Building the Kantorovich potential of four electrons on 9 sites of a body-centred cubic lattice

A finite lattice model has four electrons, at most one per site. With coordinates in units of 1/√3, the sites are A (2,1,0), B (1,0,1), C (1,2,1), D (3,2,1), E (0,1,2), F (2,3,2), G (1,2,3), H (3,2,3), J (2,1,4). The Coulomb pair energy 60/r is rounded to w = 60, 52, 37, 31, 30, 26 at squared distances r² = 1, 4/3, 8/3, 11/3, 4, 16/3. The mean occupations are ρ = A 0.3, B 0.3, C 0.5, D 0.45, E 0.3, F 0.95, G 0.45, H 0.45, J 0.3. A plan is a mixture of configurations (lists of occupied sites) with these means, and V is the least mean repulsion of any plan. No quantum state with these occupations has less.

The pair energies are
   B  C  D  E  F  G  H  J
A 60 60 60 37 37 31 31 26
B    52 37 60 31 37 30 31
C       52 60 60 52 37 31
D          31 60 37 52 31
E             37 60 31 37
F                60 60 37
G                   52 60
H                      60

Given any potential u on the sites, call a configuration's repulsion minus its sum of u its net energy. If c is the lowest of the 126 net energies, averaging gives V ≥ c + Σ u_i ρ_i. Start from the Hartree potential Σ_{j≠i} w_ij ρ_j, rounded: u = A 157, B 148, C 181, D 171, E 160, F 154, G 179, H 168, J 147. The lowest are ACGH, AEGH, with c = 263 − 157 − 181 − 179 − 168 = −422, so V ≥ −422 + 653.5 = 231.5.

If every lowest configuration has at most k electrons in a set S, but ρ(S) > k, raising u on S by δ gains δ(ρ(S) − k), until a fuller configuration ties. Each step scans many sets for an S with a large gain. It lists the configurations that are lowest, then one that ties with them soonest and its present net energy. A site written twice counts double, and is raised by 2δ.
1. S = CF has ρ = 1.45 but gets at most 1 from ACGH, AEGH. ACFJ has 2 there, at 251 − 157 − 181 − 154 − 147 = −388, so δ = 34. Now u = (157, 148, 215, 171, 160, 188, 179, 168, 147), c = −456, V ≥ 246.8.
2. S = ABDEFG has ρ = 2.75 but gets 2 from ACFJ, ACGH, BCFJ. BCDG has 3 there, at 267 − 148 − 215 − 171 − 179 = −446, so δ = 10. Now u = (167, 158, 215, 181, 170, 198, 189, 168, 147), c = −476, V ≥ 254.3.
3. S = DEFGHJ has ρ = 2.9 but gets 2 from ACFJ, ACGH, BCDG, BCFJ. AEFJ has 3 there, at 211 − 167 − 170 − 198 − 147 = −471, so δ = 5. Now u = (167, 158, 215, 186, 175, 203, 194, 173, 152), c = −486, V ≥ 258.8.
4. S = FGHJ has ρ = 2.15 but gets at most 2 from ACFJ, ACGH, AEFJ, BCDG, BCFJ, CDEH, CDEJ, CDGH. AFGH has 3 there, at 271 − 167 − 203 − 194 − 173 = −466, so δ = 20. Now u = (167, 158, 215, 186, 175, 223, 214, 193, 172), c = −526, V ≥ 261.8.
5. S = ABCDEFG has ρ = 3.25 but gets 3 from ACFJ, ACGH, AEFJ, AFGH, BCFJ, CDGH. ACFG has 4 there, at 300 − 167 − 215 − 223 − 214 = −519, so δ = 7. Now u = (174, 165, 222, 193, 182, 230, 221, 193, 172), c = −547, V ≥ 263.55.
6. S = ABCDEFH has ρ = 3.25 but gets 3 from ACFG, ACFJ, ACGH, AEFJ, AFGH, BCFJ, BDFG, CDGH. AEFH has 4 there, at 233 − 174 − 182 − 230 − 193 = −546, so δ = 1. Now u = (175, 166, 223, 194, 183, 231, 221, 194, 172), c = −550, V ≥ 263.8.
7. S = CDEF has ρ = 2.2 but gets at most 2 from ACFG, ACFJ, ACGH, AEFH, AEFJ, AFGH, BCFJ, BDFG, CDGH. CDFJ has 3 there, at 271 − 223 − 194 − 231 − 172 = −549, so δ = 1. Now u = (175, 166, 224, 195, 184, 232, 221, 194, 172), c = −552, V ≥ 264.
8. S = FGHJ has ρ = 2.15 but gets 2 from ACFG, ACFJ, AEFH, AEFJ, BCFJ, BDFG, CDFJ, CDGH. AFGH has 3 there, at 271 − 175 − 232 − 221 − 194 = −551, so δ = 1. Now u = (175, 166, 224, 195, 184, 233, 222, 195, 173), c = −554, V ≥ 264.15.
9. S = BCCDEEFFGH has ρ = 5.15 but gets at most 5 from ACFG, ACFJ, AEFH, AEFJ, AFGH, BCFJ, BDFG, CDFJ, CDGH. BCFG has 6 there, at 292 − 166 − 224 − 233 − 222 = −553, so δ = 1. Now u = (175, 167, 226, 196, 186, 235, 223, 196, 173), c = −559, V ≥ 264.3.
10. S = EGJ has ρ = 1.05 but gets 1 from ACFG, AEFH, BCFG, BCFJ, BDFG, CDFG, CDFJ, CDGH, CFGH. AEFJ has 2 there, at 211 − 175 − 186 − 235 − 173 = −558, so δ = 1. Now u = (175, 167, 226, 196, 187, 235, 224, 196, 174), c = −560, V ≥ 264.35.

The lowest configurations can now be mixed into ρ, and such a plan attains the bound:
probability | configuration | repulsion | sum of u
0.25 | AEFH | 37 + 37 + 31 + 37 + 31 + 60 = 233 | 793
0.225 | BDFG | 37 + 31 + 37 + 60 + 37 + 60 = 262 | 822
0.175 | CDFJ | 52 + 60 + 31 + 60 + 31 + 37 = 271 | 831
0.15 | CFGH | 60 + 52 + 37 + 60 + 60 + 52 = 321 | 881
0.075 | BCFJ | 52 + 31 + 31 + 60 + 31 + 37 = 242 | 802
0.05 | CDGH | 52 + 52 + 37 + 37 + 52 + 52 = 282 | 842
0.025 | ACFG | 60 + 37 + 31 + 60 + 52 + 60 = 300 | 860
0.025 | AEFJ | 37 + 37 + 26 + 37 + 37 + 37 = 211 | 771
0.025 | CEFJ | 60 + 60 + 31 + 37 + 37 + 37 = 262 | 822
Hence V = 0.25·233 + 0.225·262 + 0.175·271 + 0.15·321 + 0.075·242 + 0.05·282 + 0.025·300 + 0.025·211 + 0.025·262 = 264.35, which is 62.25 below the mean field, Σ_{i<j} w_ij ρ_i ρ_j ≈ 326.6. Relative to that 62.25, the gap was 53% initially, 16% after step 2, 1.3% after step 5, 0.32% after step 8 and 0.080% after step 9.